The monomer–dimer gas on a two-dimensional net with coordination 3 and 5

The infinite net has sites A, B, C and D in each cell (r₁,r₂). The bonds are A–B, A–D, A–D(0,−1), B–C, B–D, C–D, C–D(1,0) and their translates, where a bare letter means cell 0. Dimers cover bonds, no two sharing a site, with activity z = 1/2. Bound the pressure p = lim (ln Z)/N per site.

Bounds are rounded outwards (lower ones down, upper ones up). Gaps and percentages come from the printed numbers.

By Heilmann–Lieb the matching polynomial's roots are real, with squares x ≤ 4(5 − 1) = 16. So p is the mean of g(x) = ½ ln(1 + (1/2)x), whose derivatives alternate in sign. By Godsil, ⟨xᵏ⟩ counts closed walks of length 2k on the tree of self-avoiding paths.

From A or C, the paths of 1, 2, … steps number 3, 10, 20, 46, 102, and the closed walks of 2, 4, … steps 3, 3² + 2 + 2×4 = 19, 3³ + 2×3×10 + 2² + 2×4² + 20 = 143, then 1151 and 9621.
From B, the paths of 1, 2, … steps number 3, 8, 20, 46, 108, and the closed walks of 2, 4, … steps 3, 3² + 2×2 + 4 = 17, 3³ + 2×3×8 + 2×2² + 4² + 20 = 119, then 915 and 7419.
From D, the paths of 1, 2, … steps number 5, 10, 24, 50, 116, and the closed walks of 2, 4, … steps 5, 5² + 5×2 = 35, 5³ + 2×5×10 + 5×2² + 24 = 269, then 2177 and 18233.
With two rings of 3 bonds per cell, the mean first departs from that on the tree of all non-reversing paths at k = 3: 343/2 − 6×2/4 = 337/2.

For k = 0, 1, …, the moments mₖ = ⟨xᵏ⟩ begin 1, 7/2, 45/2, 337/2, 2697/2, 22447/2, 191865/2, 1672069/2. The means of (16 − x)xᵏ begin 25/2, 67/2, 383/2, 2695/2, 20705/2, 167287/2.

A Gauss, Radau or Lobatto rule replaces the spectrum by a few weighted nodes with the same moments up to order K, fixing none, one or both ends of x's range as nodes. The others are the roots of a polynomial that is orthogonal under the weight which vanishes at those ends. The rule integrates a Hermite interpolant of g, whose remainder has one sign, so rules with a node at 0 give lower bounds and the others upper bounds.
K = 1: Lobatto gives (25/32) g(0) + (7/32) g(16), so p ≥ 0.240.
   Gauss gives g(7/2), so p ≤ 0.506.
K = 2: Radau gives (41/90) g(0) + (49/90) g(45/7), so p ≥ 0.391.
   Radau gives (625/666) g(67/25) + (41/666) g(16) ≈ 0.399 + 0.068, so p ≤ 0.467.
K = 3: Lobatto gives 0.41498 g(0) + 0.56987 g(383/67) + 0.015149 g(16) ≈ 0 + 0.3847 + 0.0166, so p ≥ 0.401.
   Gauss, from the roots of 41x² − 359x + 334, gives 0.63224 g(1.0583) + 0.3678 g(7.698) ≈ 0.1343 + 0.2903, so p ≤ 0.425.
K = 4: Radau, from the roots of 167x² − 1857x + 3898, gives (578/1949) g(0) + 0.42641 g(2.8083) + 0.27703 g(8.3114) ≈ 0 + 0.1870 + 0.2272, so p ≥ 0.4142.
   Radau, from the roots of 2543x² − 20857x + 16938, gives 0.5990 g(0.9139) + 0.39754 g(7.2878) + 0.003459 g(16) ≈ 0.11272 + 0.30522 + 0.00380, so p ≤ 0.4218.
K = 5: Lobatto, from the roots of 1882x² − 19725x + 37055, gives 0.27460 g(0) + 0.41808 g(2.4524) + 0.30640 g(8.0284) + 0.00092160 g(16) ≈ 0 + 0.1673 + 0.2470 + 0.0010, so p ≥ 0.4153.
   Gauss, from the roots of 2312x³ − 32331x² + 111949x − 53946, gives 0.4882 g(0.5727) + 0.307299 g(4.64997) + 0.20447 g(8.7613) ≈ 0.06147 + 0.18460 + 0.17204, so p ≤ 0.4182.
K = 6: Radau, from the roots of 2997x³ − 48349x² + 216717x − 220223, gives 0.202393 g(0) + 0.370055 g(1.4344) + 0.265628 g(5.6818) + 0.161924 g(9.0163) ≈ 0 + 0.10004 + 0.17873 + 0.13814, so p ≥ 0.41691.
   Radau, from the roots of 162803x³ − 2178587x² + 7078883x − 3145617, gives 0.46990 g(0.52624) + 0.3014443 g(4.283041) + 0.2284486 g(8.572454) + 0.0002033 g(16) ≈ 0.054881 + 0.172533 + 0.190195 + 0.000223, so p ≤ 0.41784.

Gaps are relative to the last row's midpoint, p ≈ 0.417, and some odd K are skipped.
K | p ≥ | p ≤ | gap/p
6 | 0.41691 | 0.41784 | 0.22%
7 | 0.41703 | 0.41739 | 0.086%
8 | 0.41720 | 0.41734 | 0.034%
10 | 0.417241 | 0.417260 | 0.0046%
12 | 0.4172475 | 0.4172502 | 0.00065%
14 | 0.41724847 | 0.41724888 | 9.8×10⁻⁵%
These rules and 15 exact moments took 0.2 s. The Mayer series begins 7/8 − 45/32 + 337/96 − 2697/256 ≈ −7.556, with growing terms. Over a range of z, K = 8 gives:
z | p ≥ | p ≤
1/8 | 0.162891 | 0.162893
1/4 | 0.269660 | 0.269668
1/2 | 0.41720 | 0.41734
1 | 0.6050 | 0.6063
2 | 0.8283 | 0.8343
5 | 1.163 | 1.190

The covered share of the sites is ρ = ⟨zx/(1 + zx)⟩. Its derivatives in x alternate too, and the rules without the top node are Padé approximants. These are the first few.
ρ ≤ 7z/(2 + 7z) ≤ 0.6364
ρ ≥ 49z/(14 + 90z) ≥ 0.4152
ρ ≤ (287z + 668z²)/(82 + 718z + 668z²) ≤ 0.5107
ρ ≥ (1169z + 5484z²)/(334 + 3714z + 7796z²) ≥ 0.4723
ρ ≤ (16184z + 122277z² + 107892z³)/(4624 + 64662z + 223898z² + 107892z³) ≤ 0.4901
K = 14 gives 0.4855671 ≤ ρ ≤ 0.4855722. The Bethe approximation, which ignores rings, gives p ≈ 0.4189, and that lies 0.40% of p above the upper bound.